Thermal correlation of the spin-½ Heisenberg ferromagnet in a field on the Cairo pentagonal lattice at T = 6

The infinite Cairo pentagonal lattice has sites A to F in each cell (x,y). The bonds are A–B, A–C, A–E(0,−1), B–C(1,0), B–D, B–F(0,−1), C–E, D–E, D–F, E–F(−1,0) and their translates, where a bare letter means cell 0. Each site has Pauli matrices σ = (X, Y, Z), and H is the sum of −σᵢ·σⱼ over bonds and −4 Zᵢ over sites. Bound ⟨Z₁Z₂⟩, where spin 1 is on A and spin 2 is on B, in any equilibrium state at temperature T = 6 that has all of H's symmetries.

Bounds are rounded outwards (lower ones down, upper ones up), and the gaps between them come from the printed numbers.

In equilibrium no local operator a can lower the free energy, which gives the energy–entropy balance ⟨a†[H,a]⟩/T ≥ ⟨a†a⟩ ln(⟨a†a⟩/⟨aa†⟩). The right side is convex, and so at least its tangent (1 + t)⟨a†a⟩ − c⟨aa†⟩ whenever c ≥ eᵗ.

Number the nearby sites 3 = C, 4 = E(0,−1), 5 = C(1,0), 6 = D, 7 = F(0,−1). Then [H, X₁] = 2iZ₁Y₂ − 2iY₁Z₂ + 2iZ₁Y₃ − 2iY₁Z₃ + 2iZ₁Y₄ − 2iY₁Z₄ − 8iY₁ and [H, Z₁] = 2iY₁X₂ − 2iX₁Y₂ + 2iY₁X₃ − 2iX₁Y₃ + 2iY₁X₄ − 2iX₁Y₄, and so on. Symmetry, with complex conjugation, reduces the averages needed below to m₁ = ⟨Z₁Z₂⟩, m₂ = ⟨Z₂⟩, m₃ = ⟨X₁X₂⟩, m₄ = ⟨Z₁⟩, m₅ = ⟨X₁X₃⟩ and m₆ = ⟨Z₁Z₃⟩. Each inequality is scaled to whole numbers.

For a lower bound:
a = X₂ + iY₂ has ⟨a†a⟩ = 2 − 2m₂, ⟨aa†⟩ = 2 + 2m₂ and ⟨a†[H,a]⟩ = −16 + 16m₁ + 16m₂ + 16m₃ − 16m₄, and with t = −1, c = 3/8 gives −23 + 32m₁ + 41m₂ + 32m₃ − 32m₄ ≥ 0.
a = X₁ + iY₁ has ⟨a†a⟩ = 2 − 2m₄, ⟨aa†⟩ = 2 + 2m₄ and ⟨a†[H,a]⟩ = −16 + 8m₁ − 8m₂ + 8m₃ + 12m₄ + 4m₅ + 4m₆, and with t = −1, c = 3/8 gives −23 + 16m₁ − 16m₂ + 16m₃ + 33m₄ + 8m₅ + 8m₆ ≥ 0.
The positive operator (1 − X₁X₂)(1 − Y₁Y₂) gives 1 − m₁ − 2m₃ ≥ 0.
The positive operator (1 − Z₂)(1 − Z₁) gives 1 + m₁ − m₂ − m₄ ≥ 0.
The positive operator (1 − X₁X₃)(1 − Y₁Y₃) gives 1 − 2m₅ − m₆ ≥ 0.
Added with weights 2, 3, 56, 34, 12, these make −13 + 90m₁ + m₄ + 12m₆ ≥ 0. As no m exceeds 1 in size, m₁ ≥ 0.

Imposing this for every a on k connected sites, at 12 equally spaced t up to ±2.2, with stationarity and positive density matrices on k + 1 sites, is a semidefinite program. Gaps are relative to the last interval's midpoint, 0.608.
k | shapes of k sites | unknown averages | m₁ ≥ | m₁ ≤ | gap | time
1 | 2 | 6 | 0.024 | 1.000 | 161% | 0.1 s
2 | 2 | 28 | 0.454 | 0.723 | 44% | 0.4 s
3 | 4 | 195 | 0.528 | 0.687 | 26% | 15 s

At k = 3, the range is [−0.901, 1.000] without the balance inequalities, [0.526, 1.000] with only the negative t, [0.189, 0.689] with only the positive t, and [0.485, 0.707] with four t up to ±1.8. Leaving out stationarity gives [0.527, 0.688]. At other temperatures, with the t spaced to suit, it is [0.063, 0.085] at T = 24, [0.185, 0.263] at T = 12, [0.892, 1.000] at T = 3 and [0.993, 1.000] at T = 3/2.